Moment hierarchy for the spin-1 Heisenberg model on the J₁–J₂–J₃ triangular lattice, J = (1, 0.3, 0.5)

Spins 1 sit on the infinite J₁–J₂–J₃ triangular lattice. Its 2D cell has one site (A), and A(1,0) is A shifted by (1,0) cells. Each cell's nine bonds form three symmetry classes:
class 1, J₁ = 1: A–A(1,0), A–A(0,1), A–A(1,−1) (first neighbours, making a connected net)
class 2, J₂ = 0.3: A–A(1,1), A–A(2,−1), A–A(1,−2) (second neighbours, making separate nets)
class 3, J₃ = 0.5: A–A(2,0), A–A(0,2), A–A(2,−2) (third neighbours, making separate nets)
H = Σ J Sᵢ·Sⱼ counts each bond once, with ħ = 1. Bound the ground-state energy per site, e.

Bounds and proved ranges are rounded outwards (lower ends down, upper ends up), and a tiny safety margin can shift even round values. Gaps and percentages come from the printed numbers.

Let c₁, c₂, c₃ be the means of ⟨S·S⟩ over each class. Then e = 3c₁ + 0.9 c₂ + 1.5 c₃. Adding angular momenta shows −c₂ ≥ −1 on a bond, 3c₃ ≥ −3 on a triangle (A, A(2,0), A(0,2)) and 9c₁ + 3c₂ + 3c₃ ≥ −6 on a 6-site simplex (A, A(1,0), A(−1,0), A(0,−1), A(1,−1), A(1,−2)). Multiplying by 0.1, 1/6 and 1/3 and summing gives e ≥ −2.6000.

Any state bounds e from above. These repeat a unit along the given cell vectors, perhaps with commuting or disjoint gates on top, so that interval arithmetic can evaluate them on the infinite lattice.
optimized unit | repeated by | e ≤
three unentangled spins | (1,1) (1,−2) | −1.35 + 10⁻⁶
three spins with 27 commuting gates exp(−iθSᶻSᶻ), one a bond, in local axes | (1,1) (1,−2) | −1.6098
one 9-site cluster | (3,0) (0,3) | −1.5512
one 9-site cluster joined by three 3-site gates | (3,0) (0,3) | −1.6311

The matrix ⟨P†Q⟩ over any list of operators is positive semidefinite in every state. A ground state averaged over symmetries keeps its energy, so entries can be equated under translations and 12 point operations, and many vanish or coincide by spin symmetries and time reversal. Optimizing over the remaining entries, or moments, is a semidefinite program, whose dual certificate is verified in interval arithmetic. The list is centred on A, with 1 included, and reach is the sum of an operator's sites' distances from the centre, in bonds. For example, with A, A(1,0), A(1,1) as sites 0 to 2, the matrix's real part, summed over components, includes
P \ Q | S₀ | S₁ | S₂ | iS₀×S₁ | iS₀×S₂
S₀ | 2 | c₁ | c₂ | −c₁ | −c₂
S₁ | c₁ | 2 | c₁ | c₁ | 0
S₂ | c₂ | c₁ | 2 | 0 | c₂
iS₀×S₁ | −c₁ | c₁ | 0 | 4 − c₁ − ⟨(S₀·S₁)²⟩ | 2c₁ − Re⟨(S₀·S₁)(S₀·S₂)⟩
iS₀×S₂ | −c₂ | 0 | c₂ | 2c₁ − Re⟨(S₀·S₁)(S₀·S₂)⟩ | 4 − c₂ − ⟨(S₀·S₂)²⟩

rung | operators added (how many) | moments | e ≥ | relative gap to −1.6311 | uncertified c₁, c₂, c₃ | seconds
1 | Sᵢ to reach 1 (19) | 8 | −2.7001 | 66% | −1.00, 2.00, −1.00 | <0.1
2 | Sᵢ to reach 3 (127) | 48 | −2.7001 | 66% | −1.00, 2.00, −1.00 | 0.2
3 | Sᵢ·Sⱼ on bonds to reach 3 (243) | 431 | −2.7001 | 66% | −1.00, 2.00, −1.00 | 1
4 | Sᵢ×Sⱼ on bonds to reach 2 (99) | 610 | −1.8121* | 11% | −0.59, 0.80, −0.50 | 3
5 | rank-2 SᵢSⱼ on bonds to reach 3 (243) | 1071 | −1.8113 | 11% | −0.59, 0.80, −0.50 | 5
6 | products of spins two steps apart to reach 2 (342) | 2945 | −1.7994 | 10% | −0.59, 0.79, −0.49 | 27
Rank 2 is the symmetric traceless part of the tensor product, and pairs two steps apart get all three products. The levels of a bond require −c₂ ≥ −1, but rungs 1, 2 and 3 have −2.00, −2.00 and −2.00. Rung 4 has −0.80. A * marks a valid bound from a solve that stopped short.

Starting from rung 5's −1.8113, each group of operators is either dropped or extended by one shell, and the extensions' gains were used to choose rung 6:
operators | e ≥ if dropped | next reach (how many) | moments | e ≥ if extended
Sᵢ | −2.3999 | 4 (217) | 1103 | −1.8051
Sᵢ·Sⱼ on bonds | −2.2027 | 4 (417) | 1350 | −1.8113
Sᵢ×Sⱼ on bonds | −2.7001 | 3 (243) | 1071 | −1.8061
rank-2 SᵢSⱼ on bonds | −1.8121* | 4 (417) | 1901 | −1.8113
products of spins two steps apart | absent | 2 (342) | 2945 | −1.7994
Of the extensions that were run, that of products of spins two steps apart gains most, 0.0119 or 6.6% of that rung's gap.

Rung 6 raises the −2.6000 worked out above to −1.7994, with a separate certificate that isn't printed. So −1.7994 ≤ e ≤ −1.6311, which is 0.2811 to 0.4494 below the unentangled state's −1.35. Minimizing and maximizing a mean under rung 5 and e ≤ −1.6311 bounds it too.
symmetry-averaged mean | rung 6, uncertified | best trial state | proved range
c₁ | −0.591 | −0.586 | −0.646 to −0.269 (valid, but the solve stopped short)
c₂ | 0.787 | 0.847 | −0.082 to 0.993
c₃ | −0.489 | −0.424 | −0.646 to −0.180
S·S on A–A(2,1) (2 steps) | −0.258 | not run | −0.550 to 0.801
S·S on A–A(3,0) (2 steps) | 0.637 | not run | ≥ −0.678
S·S on A–A(3,2) (3 steps) | −0.318 | not run | −0.683 to 0.595
S·S on A–A(4,1) (3 steps) | 0.626 | not run | not run
S·S on A–A(4,3) (4 steps) | −0.455 | not run | not run

At other values of J₂, rung 5 and a state with commuting gates, its repeating unit and angles chosen afresh for each row, give these bounds, beside the rung's uncertified means:
J₂ | e ≥ | e ≤ | relative gap | c₁ | c₂ | c₃ | S·S on A–A(2,1)
−0.3 | −3.4768 | −3.3320 | 4.3% | −0.60 | 0.96 | −0.54 | −0.47
−0.1 | −2.9039 | −2.7518 | 5.5% | −0.61 | 0.95 | −0.53 | −0.45
0.1 | −2.3419 | −2.1768 | 7.6% | −0.61 | 0.92 | −0.53 | −0.43
0.5 | −1.6813 | −1.3711 | 23% | −0.27 | −0.11 | −0.46 | 0.72
0.7 | −1.8153 | −1.5094 | 20% | −0.15 | −0.32 | −0.46 | 0.66
1.1 | −2.3757 | −1.9682 | 21% | −0.06 | −0.60 | −0.16 | 0.23